Bound states of a network with six attractive vertices and two leads

The wires are AB, AD, BC, BD, CE, CF, DE, EF of length 1. Half-infinite leads start at B (two of them). A continuous ψ has the energy ∫ψ′² + Σαψ(vertex)², with α = −2 at A and F; α = −1 at B, C, D and E. Count the levels λ = −κ² below the continuum, and bound them.

Bounds on λ and κ are rounded outwards (lower ones down, upper ones up), and for the supersolution κ coth κℓ is rounded down and κ/sinh κℓ up. Percentages and factors come from the printed bounds, and are rounded up.

For given vertex values, named after the vertices, the least energy is approached with ψ linear on the wires and nearly constant on the leads:

2B² + 2C² + 2D² + 2E² − 2AB − 2AD − 2BC − 2BD − 2CE − 2CF − 2DE − 2EF
= 2(B − A/2 − C/2 − D/2)² − (1/2)(A + C + 3D)² + 6(D + C/6 − E/6)² + (11/6)(C − 5E/11 − 6F/11)² + (16/11)(E − F)² − 2F².

With two negative squares, there are exactly two negative levels.

Cutting every wire at its midpoint lowers all levels, and forcing ψ = 0 at a vertex's neighbours raises the lowest. Either way, each attractive vertex is left at the centre of a star, whose κ solves one equation.

vertex | cut star | pinned star
A, F | κ[2 tanh(κ/2)] = 2, κ ≤ 1.544 | unbound: Σ1/ℓ = 2 ≥ 2
B | κ[2 + 3 tanh(κ/2)] = 1, κ ≤ 0.389 | unbound: Σ1/ℓ = 3 ≥ 1
C, D, E | κ[3 tanh(κ/2)] = 1, κ ≤ 0.84 | unbound: Σ1/ℓ = 3 ≥ 1

So λ₁ ≥ −2.39. No pinned star binds, though the network does.

For given vertex values, the least energy plus κ²∫ψ² is a quadratic form. Its matrix Q has the diagonal α + κ×(leads) + Σκ coth κℓ and the off-diagonals −κ/sinh κℓ. At κ = 1.11, (κ coth κℓ, κ/sinh κℓ) is (1.380, 0.821) for ℓ = 1. Rounded down and applied to (61, 22, 45, 34, 47, 100), Q gives

A: 0.760×61 − 0.821×(22 + 34) = 0.384
B: 5.360×22 − 0.821×(61 + 45 + 34) = 2.98
C: 3.140×45 − 0.821×(22 + 47 + 100) = 2.551
D: 3.140×34 − 0.821×(61 + 22 + 47) = 0.03
E: 3.140×47 − 0.821×(45 + 34 + 100) = 0.621
F: 0.760×100 − 0.821×(45 + 47) = 0.468

Such a positive vector with no negative row (a supersolution) makes Q positive semidefinite, so λ₁ ≥ −1.2321. In general Q has one negative pivot for each level below −κ². Take the pivots from A to F.

At κ = 1.103 they are 0.752, 4.43, 2.98, 1.52, 2.36, 0.0031, and at 1.102 the negative one is F's −0.00085, so −1.2167 ≤ λ₁ ≤ −1.2144.
At κ = 0.881 they are 0.493, 2.92, 2.47, −1.13, 3.59, 0.00021, and at 0.88 the negative ones are D's −1.2 and F's −0.0051, so −0.7762 ≤ λ₂ ≤ −0.7744.

Against those upper bounds, κ² of the deepest cut stars overstates the binding energies by at most 97% and a factor of 3.1, and the supersolution, with κ set just above the numerical ground state's, overstates the first by at most 1.5%.

With R the inverse of the zero-energy form's matrix, changing one α by −1/Rᵥᵥ makes that form singular, and a level passes through zero.

vertex | α | Rᵥᵥ | the count becomes
A | −2 | −1/2 | 1 for α ≥ 0
B | −1 | 3/16 | 3 for α < −19/3
C | −1 | 3/16 | 3 for α < −19/3
D | −1 | 3/16 | 3 for α < −19/3
E | −1 | 3/16 | 3 for α < −19/3
F | −2 | −1/2 | 1 for α ≥ 0